Density-matrix bounds for SNO as S–N–O bends, (5e, 4o)

The model geometry is Cs, with these bond lengths in Å: N–S 1.59; N–O 1.18. Angle: O–N–S 140°. From there the angle S–N–O is set to θ = 90°, 105°, 120°, 135°, 150°, 165° and 180°. At each point H is the Coulomb Hamiltonian of 5 electrons in the 4 natural orbitals of a ²A′ CASSCF/cc-pVDZ solution, with 13 inner orbitals (12 a′, 1 a″) kept full. This finite model is defined by its integrals in double precision, and its lower bounds say nothing about the continuum.

Orbitals at 135° (Cs labels; main atomic weights):
1 (a″): π(N–S); S 3p 48%, N 2p 46%
2 (a″): mixed π; O 2p 63%, S 3p 29%
3 (a′): in-plane π*(N–S, N–O); N 2p 47%, O 2p 24%
4 (a″): π*(N–S, N–O); N 2p 45%, O 2p 30%

E(θ) is H's lowest doublet eigenvalue, in millihartree (mEh) from −526.716 hartree. The correlation energy will mean its depth below Φ, the high-spin determinant of these orbitals with most weight in that state. How do the lower bounds hold up along this path, and what do they prove about its shape?

Energy bounds are rounded outwards (lower ones down, upper ones up). The gaps and percentages that follow come from the printed numbers, and are rounded up where marked ≤.

⟨H⟩ is linear in the one- and two-electron density matrices (the moments), so its minimum under conditions that every state obeys is a lower bound, here certified in interval arithmetic. The minimizing moments are called the optimum. With annihilators a, occupations n = a†a and their total N, ⟨B†B⟩ ≥ 0 for any linear combination B of monomials aa (D), a†a† (Q) or a†a (G). For aaa (T1) or a†aa (T2), the three-electron terms cancel in ⟨B†B + BB†⟩ ≥ 0. With S_z = S = 1/2, the sum rules are ⟨X(N↑ − 3)⟩ = ⟨X(N↓ − 2)⟩ = ⟨XS₊⟩ = 0 for X = 1 or a†a.

Full CI gives the trial state Ψ (²A′), which is numerically exact, so the gaps below are the lower bounds' own slack.
θ | natural occupations | weight of Φ | correlation energy | E ≤
90° | 1.99 1.88 1.00 0.13 | 0.93 | 36.5 | 34.395
105° | 1.99 1.87 1.00 0.14 | 0.93 | 38.5 | −10.648
120° | 1.99 1.88 1.00 0.13 | 0.93 | 38.1 | −29.736
135° | 1.98 1.92 1.00 0.10 | 0.95 | 41.9 | −42.355
150° | 1.99 1.92 1.00 0.09 | 0.95 | 41.4 | −41.438
165° | 1.99 1.92 1.00 0.09 | 0.95 | 40.7 | −30.988
180° | 1.99 1.92 1.00 0.09 | 0.96 | 40.3 | −24.226

Lower bounds, with each gap as a share of the correlation energy:
θ | DQ | DQG | DQG+T1 | DQG+T1+T2
90° | 11.4 (63%) | 34.272 (0.34%) | 34.394 (≤ 0.0028%) | 34.394 (≤ 0.0028%)
105° | −40.7 (78%) | −10.992 (0.89%) | −10.649 (≤ 0.0026%) | −10.649 (≤ 0.0026%)
120° | −51.1 (56%) | −29.830 (0.25%) | −29.737 (≤ 0.0027%) | −29.737 (≤ 0.0027%)
135° | −47.52 (12%) | −42.356 (≤ 0.0024%) | −42.356 (≤ 0.0024%) | −42.356 (≤ 0.0024%)
150° | −45.24 (9.2%) | −41.439 (≤ 0.0025%) | −41.439 (≤ 0.0025%) | −41.439 (≤ 0.0025%)
165° | −34.40 (8.4%) | −30.989 (≤ 0.0025%) | −30.989 (≤ 0.0025%) | −30.989 (≤ 0.0025%)
180° | −27.79 (8.8%) | −24.227 (≤ 0.0025%) | −24.227 (≤ 0.0025%) | −24.227 (≤ 0.0025%)
mean seconds | 0.02 | 0.04 | 0.06 | 0.1

Next is the DQG optimum, uncertified. An eigenvalue is the least value of a condition's mean square over B with coefficients of norm 1 (– if above −10⁻⁵). Points where its gap is at most 0.002 mEh are left out.
θ | DQG gap | largest difference from Ψ's occupations | T1 eigenvalue | T2 eigenvalue | gap closed by T1
90° | 0.123 | 0.0095 | −0.0023 | −0.0027 | 99.2%
105° | 0.344 | 0.025 | −0.0033 | −0.0045 | 99.7%
120° | 0.094 | 0.0097 | −0.0020 | −0.0026 | 99%

At 90°, Ψ has the leading weights |2210⟩ 0.935, |2012⟩ 0.057, |0212⟩ 0.0048 (digits are occupations of that point's natural orbitals, in order). The DQG optimum violates T1, for example on orbitals 1 [π(N–O)], 2 [mixed π] and 4 [π*(N–S, N–O)]. Take B₁ = a₄↓a₄↑a₂↓ and B₂ = a₄↓a₂↓a₁↑ (braces are anticommutators).
rounded mean of | Ψ | DQG
{B₁†, B₁} = n₂↓n₄↑n₄↓ + (1−n₂↓)(1−n₄↑)(1−n₄↓) = 1 − n₂↓ − n₄↑ − n₄↓ + n₂↓n₄↑ + n₂↓n₄↓ + n₄↑n₄↓ | 0.0048 | 0.0096
{B₂†, B₂} = n₁↑n₂↓n₄↓ + (1−n₁↑)(1−n₂↓)(1−n₄↓) | 0.0002 | 0.0003
{B₁†, B₂} = −[n₂↓n₄↓ − (1−n₂↓)(1−n₄↓)]a†₄↑a₁↑ = (1 − n₂↓ − n₄↓)a†₄↑a₁↑ | −0.0010 | −0.0037
For B = B₁ + 2B₂, the last column gives ⟨B†B + BB†⟩ = 0.0096 + 4×0.0003 − 4×0.0037 = −0.0040, against 0.0016 in Ψ. Alone, this 2×2 block gives E ≥ 34.312, closing 33% of the gap.

At 105°, where the DQG gap is largest in mEh, Ψ has the leading weights |2210⟩ 0.929, |2012⟩ 0.061, |2111⟩ 0.0056. The DQG optimum violates T1, for example on orbitals 1 [π(N–O)], 2 [π(N–S)] and 4 [π*(N–S, N–O)]. Take B₁ = a₄↓a₄↑a₁↓ and B₂ = a₄↓a₂↑a₁↓.
rounded mean of | Ψ | DQG
{B₁†, B₁} = n₁↓n₄↑n₄↓ + (1−n₁↓)(1−n₄↑)(1−n₄↓) = 1 − n₁↓ − n₄↑ − n₄↓ + n₁↓n₄↑ + n₁↓n₄↓ + n₄↑n₄↓ | 0.0612 | 0.0615
{B₂†, B₂} = n₁↓n₂↑n₄↓ + (1−n₁↓)(1−n₂↑)(1−n₄↓) | 0.0009 | 0.0002
{B₁†, B₂} = [n₁↓n₄↓ − (1−n₁↓)(1−n₄↓)]a†₄↑a₂↑ = −(1 − n₁↓ − n₄↓)a†₄↑a₂↑ | −0.0075 | −0.0087
For B = B₁ + 5B₂, the last column gives ⟨B†B + BB†⟩ = 0.0615 + 25×0.0002 − 10×0.0087 = −0.0205, against 0.0087 in Ψ. Alone, this 2×2 block gives E ≥ −10.980, closing 3.5% of the gap.

One point's lower bound and another's upper bound enclose E(180°) − E(135°), which the trial energies put at 18.129.
conditions | at least | at most | width over that
DQG | −24.227 − (−42.355) = 18.128 | −24.226 − (−42.356) = 18.13 | 0.011%
DQG+T1 | −24.227 − (−42.355) = 18.128 | −24.226 − (−42.356) = 18.13 | 0.011%
DQG+T1+T2 | −24.227 − (−42.355) = 18.128 | −24.226 − (−42.356) = 18.13 | 0.011%
DQG proves that 135° is the lowest of these points in this orbital space, whereas DQ cannot rule out 120° or 150°.